Lattice gas on the bcc lattice, with a hard core, V₂, V₃ and V₅

The infinite bcc lattice consists of the integer points (x, y, z) with all three coordinates even or all odd, with metric R² = x² + y² + z². Each site has an occupation n = 0 or 1, and H = Σ V nᵢnⱼ, counting each pair once, with couplings labelled by symmetry class. No two particles may form a pair of class 1.

class | R² | example | pairs per site
1 | 3 | (0,0,0) to (1,1,1) | 4
2 | 4 | (0,0,0) to (2,0,0) | 3
3 | 8 | (0,0,0) to (2,2,0) | 6
5 | 12 | (0,0,0) to (2,2,2) | 4

Bound the least energy per site E₀ at each density θ from 0 to close packing, for (V₂, V₃, V₅) = (−10, 2, 9), (5, −4, 1), (−5, 3, 3), (6, 5, −6) and (20, 17, −6).

With spatial averages θ = ⟨n⟩ and P = ⟨nᵢnⱼ⟩, the energy per site is E = 3V₂P₂ + 6V₃P₃ + 4V₅P₅. An inequality that holds in every state of a small cluster can be averaged over all the cluster's symmetry images. That makes it a linear constraint on these moments in any configuration, periodic or not. Below, a, b, c, … are the values on a cluster's sites, in order, and brackets give the classes of their pairs. Coexisting domains of two structures attain the chord between their points (θ, E). Kanamori's method proves a chord to be E₀ by writing E minus the chord as a sum of nonnegative terms.

For (−10, 2, 9), E = −30P₂ + 12P₃ + 36P₅. A search of periodic cells suggests these structures, with moments (θ, P₂, P₃, P₅):
I: the empty lattice; (0, 0, 0, 0); E = 0
II: particles only where z ≡ 0 mod 3 (3-site cell, C11b order); (1/3, 2/9, 1/9, 0); E = −16/3
III: particles only where x ≡ 0 mod 2 (2-site cell, B2 order); (1/2, 1/2, 1/2, 1/2); E = 9

On the right triangle a (0,0,0), b (2,0,0), c (0,2,0) [ab, ac in class 2; bc in 3], the integer N = b+c−a has ⟨N⟩ = θ and ⟨N²⟩ = 3θ − 4P₂ + 2P₃, so N(N−1) ≥ 0 gives L₁ = θ − 2P₂ + P₃ ≥ 0.
On the right triangle a (0,0,0), b (2,2,0), c (0,0,2) [ac in 2; ab in 3; bc in 5], (b+c−a)(b+c−a−1) ≥ 0 gives L₂ = θ − P₂ − P₃ + P₅ ≥ 0.
Chord I–II is exact, as E + 16θ = 14L₁ + 2L₂ + 34P₅ ≥ 0.
On (0,0,0), (1,1,1), (2,2,2) [ab, bc excluded; ac in 5], (a+b+c−1)(a+b+c−2) ≥ 0 gives L₃ = 1 − 3θ + P₅ ≥ 0.
Chord II–III is exact, as E − (86θ − 34) = 14L₁ + 2L₂ + 34L₃ ≥ 0.
On (0,0,0), (2,2,2) [in class 5], L₄ = ⟨a(1−b)⟩ = θ − P₅ ≥ 0.
Also 1/2 − θ = (1/2)L₃ + (1/2)L₄, so III is close-packed.

So at chemical potential μ the ground state has θ = 1/3 for −16 < μ < 86. A linear program at fixed θ also bounds E₀, starting from the range that the one-site moment leaves each term alone (Fréchet's inequalities). The table gives its bound at the θ of II and III as larger clusters are admitted, and the worst gap there, relative to |E| = 9 of III.

θ | 1/3 | 1/2 | gap
each term alone (Fréchet) | −10 | −15 | 267%
plus L on ≤ 3 sites | −16/3 | 9 | 0

For (5, −4, 1), E = 15P₂ − 24P₃ + 4P₅. The candidates are:
I: θ = 0, E = 0
IV: particles only where x + y + z ≡ 0 mod 4 (4-site cell, D0₃ order); (1/4, 0, 1/4, 0); E = −6
III: θ = 1/2, E = −5/2

On (0,0,0), (2,2,0) [in class 3], L₅ = ⟨b(1−a)⟩ = θ − P₃ ≥ 0.
Chord I–IV is exact, as E + 24θ = 24L₅ + 15P₂ + 4P₅ ≥ 0.
On the tetrahedron a (0,0,0), b (2,0,0), c (1,−1,1), d (1,1,1) [ac, ad, bc, bd excluded; ab, cd in 2], N = a+b+c+d has ⟨N⟩ = 4θ and ⟨N²⟩ = 4θ + 4P₂, so (N−1)(N−2) ≥ 0 gives L₆ = 1 − 4θ + 2P₂ ≥ 0.
Chord IV–III is exact, as E − (14θ − 19/2) = 4L₂ + 20L₅ + (19/2)L₆ ≥ 0.
So θ = 1/4 for −24 < μ < 14.

For (−5, 3, 3), E = −15P₂ + 18P₃ + 12P₅. The candidates are:
I: θ = 0, E = 0
V: particles only where 2x + z ≡ 0 mod 5 (5-site cell, space group I4/m); (1/5, 1/15, 0, 0); E = −1
II: θ = 1/3, E = −4/3
III: θ = 1/2, E = 15/2

On the tetrahedron a (0,0,0), b (2,0,0), c (0,2,0), d (0,0,2) [ab, ac, ad in 2; bc, bd, cd in 3], N = b+c+d−a has ⟨N⟩ = 2θ and ⟨N²⟩ = 4θ − 6P₂ + 6P₃, so N(N−1) ≥ 0 gives L₇ = θ − 3P₂ + 3P₃ ≥ 0.
Chord I–V is exact, as E + 5θ = 5L₇ + 3P₃ + 12P₅ ≥ 0.
On the centred tetrahedron a (0,0,0), b (2,2,0), c (1,1,1), d (2,0,2), e (0,2,2) [ac, bc, cd, ce excluded; ab, ad, ae, bd, be, de in 3], N = a+b+c+d+e has ⟨N⟩ = 5θ and ⟨N²⟩ = 5θ + 12P₃, so (N−1)(N−2) ≥ 0 gives L₈ = 1 − 5θ + 6P₃ ≥ 0.
Chord V–II is exact, as E − (−(5/2)θ − 1/2) = 5L₇ + (1/2)L₈ + 12P₅ ≥ 0.
On the rhombus a (1,−1,−1), b (0,0,0), c (2,0,0), d (1,1,1) [ab, ac, bd, cd excluded; bc in 2; ad in 3], N = a+b+c+d has ⟨N⟩ = 4θ and ⟨N²⟩ = 4θ + 2P₂ + 2P₃, so (N−1)(N−2) ≥ 0 gives L₉ = 1 − 4θ + P₂ + P₃ ≥ 0.
Chord II–III is exact, as E − (53θ − 19) = 11L₁ + 12L₃ + 7L₉ ≥ 0.
So θ = 1/5 for −5 < μ < −5/2 and θ = 1/3 for −5/2 < μ < 53.

For (6, 5, −6), E = 18P₂ + 30P₃ − 24P₅. The candidates are:
I: θ = 0, E = 0
VI: particles only at (0,0,0), with periods (2,2,2), (2,−2,2), (−2,2,2) (8-site cell, space group Im-3m); (1/8, 0, 0, 1/8); E = −3
VII: particles only at (0,0,0), with periods (0,2,0), (2,0,2), (2,0,−2) (4-site cell, space group P4/mmm); (1/4, 1/12, 1/12, 1/4); E = −2
VIII: particles only at (0,0,0), (0,2,0), (0,0,2), with periods (2,2,2), (2,−2,2), (−2,2,2) (8-site cell, space group Im-3m); (3/8, 1/4, 1/4, 3/8); E = 3
III: θ = 1/2, E = 12

Chord I–VI is exact, as E + 24θ = 24L₄ + 18P₂ + 30P₃ ≥ 0.
On a (0,0,0), b (0,2,0), c (2,2,0), d (0,0,2), e (2,0,2) [ab, ad, bc, de in 2; ac, ae, bd, ce in 3; be, cd in 5], N = a−b+c−d+e has ⟨N⟩ = θ and ⟨N²⟩ = 5θ − 8P₂ + 8P₃ − 4P₅, so N(N−1) ≥ 0 gives L₁₀ = θ − 2P₂ + 2P₃ − P₅ ≥ 0.
On a (1,1,−1), b (0,0,0), c (2,0,0), d (0,2,0), e (1,−1,1), f (−1,1,1), g (1,1,1), k (0,0,2), l (2,2,2) [ab, ac, ad, be, bf, bg, ce, cg, df, dg, ek, fk, gk, gl excluded; ag, bc, bd, bk, eg, fg in 2; ae, af, cd, ck, cl, dk, dl, ef, kl in 3; ak, al, cf, de, el, fl in a further class 4, with R² = 11; bl in 5], N = a+2b+c+d+e+f+g+k−l has ⟨N⟩ = 8θ and ⟨N²⟩ = 12θ + 18P₂ + 6P₃ − 4P₅, so (N−1)(N−2) ≥ 0 gives L₁₁ = 1 − 6θ + 9P₂ + 3P₃ − 2P₅ ≥ 0.
Chord VI–VII is exact, as E − (8θ − 4) = 7L₄ + 9L₁₀ + 4L₁₁ ≥ 0.
On the sites of L₁₁, N = a+2b+c+d+e+f+g+k−l has ⟨N⟩ = 8θ and ⟨N²⟩ = 12θ + 18P₂ + 6P₃ − 4P₅, so (N−2)(N−3) ≥ 0 gives L₁₂ = 3 − 14θ + 9P₂ + 3P₃ − 2P₅ ≥ 0.
Chord VII–VIII is exact, as E − (40θ − 12) = 7L₄ + 9L₁₀ + 4L₁₂ ≥ 0.
Chord VIII–III is exact, as E − (72θ − 24) = 9L₄ + 24L₆ + 15L₁₀ ≥ 0.
So θ = 1/8 for −24 < μ < 8, θ = 1/4 for 8 < μ < 40 and θ = 3/8 for 40 < μ < 72.

For (20, 17, −6), E = 60P₂ + 102P₃ − 24P₅. The candidates are:
I: θ = 0, E = 0
VI: θ = 1/8, E = −3
IX: particles only where 3x − z ≡ 0 mod 8 (4-site cell, space group Immm); (1/4, 1/12, 1/24, 1/8); E = 25/4
VIII: θ = 3/8, E = 63/2
III: θ = 1/2, E = 69

Chord I–VI is exact, as E + 24θ = 24L₄ + 60P₂ + 102P₃ ≥ 0.
On a (0,0,0), b (2,0,0), c (0,2,0), d (2,2,0), e (0,0,2), f (2,0,2), g (0,2,2) [ab, ac, ae, bd, bf, cd, cg, ef, eg in 2; ad, af, ag, bc, be, ce, df, dg, fg in 3; bg, cf, de in 5], N = a−b−c+d−e+f+g has ⟨N⟩ = θ and ⟨N²⟩ = 7θ − 18P₂ + 18P₃ − 6P₅, so N(N−1) ≥ 0 gives L₁₃ = θ − 3P₂ + 3P₃ − P₅ ≥ 0.
On a (1,1,−1), b (0,0,0), c (2,0,0), d (0,2,0), e (1,−1,1), f (−1,1,1), g (1,1,1), k (0,0,2), l (2,2,2), add these lines, whose means follow the arrows:
  l − (a + b + c + d + e + f + g + k) → −7θ
  ag + bc + bd + bk + eg + fg → 6P₂
  2(ae + af + ef) + cd + ck + dk → 9P₃
  −bl → −P₅
  ak + cf + de − (al + el + fl) → 0, in class 4
Over 60 allowed states the least sum is −1, so L₁₄ = 1 − 7θ + 6P₂ + 9P₃ − P₅ ≥ 0.
On the sites of L₁₄, add:
  2l − (a + b + c + d + e + f + g + k) → −6θ
  ag + bc + bd + bk + eg + fg → 6P₂
  ae + af + cd + ck + dk + ef → 6P₃
  −2bl → −2P₅
  ak + cf + de − (al + el + fl) → 0, in class 4
Over 60 allowed states the least sum is −1, so L₁₅ = 1 − 6θ + 6P₂ + 6P₃ − 2P₅ ≥ 0.
Chord VI–IX is exact, as E − (74θ − 49/4) = (9/2)L₁₃ + 5L₁₄ + (29/4)L₁₅ ≥ 0.
On a (1,1,−1), b (0,0,0), c (2,0,0), d (0,2,0), e (2,2,0), f (1,−1,1), g (−1,1,1), k (1,1,1), l (0,0,2), m (2,0,2), o (0,2,2), add:
  e + m + o − 3(a + f + g) − 4(b + c + d + l) − 5k → −27θ
  2(ak + bc + bd + bl + fk + gk) − (ce + cm + de + do + lm + lo) → 6P₂
  3(cd + cl + dl) + af + ag + em + eo + fg + mo → 15P₃
  −(co + dm + el) → −3P₅
  2(al + cg + df) − (am + ao + ef + eg + fo + gm) → 0, in class 4
Over 167 allowed states the least sum is −6, so L₁₆ = 2 − 9θ + 2P₂ + 5P₃ − P₅ ≥ 0.
On a cluster of 9 sites, optimized weights (not listed), checked on all 55 allowed states, give L₁₇ = 9 − 43θ + 18P₂ + 15P₃ − 3P₅ ≥ 0.
Chord IX–VIII is exact, as E − (202θ − 177/4) = 9L₁₃ + (3/4)L₁₆ + (19/4)L₁₇ ≥ 0.
Chord VIII–III is exact, as E − (300θ − 81) = 51L₆ + 30L₉ + 24L₁₃ ≥ 0.
So θ = 1/8 for −24 < μ < 74, θ = 1/4 for 74 < μ < 202 and θ = 3/8 for 202 < μ < 300.

The searches whose results were kept took 0.4 s, with candidate clusters and inequalities already listed.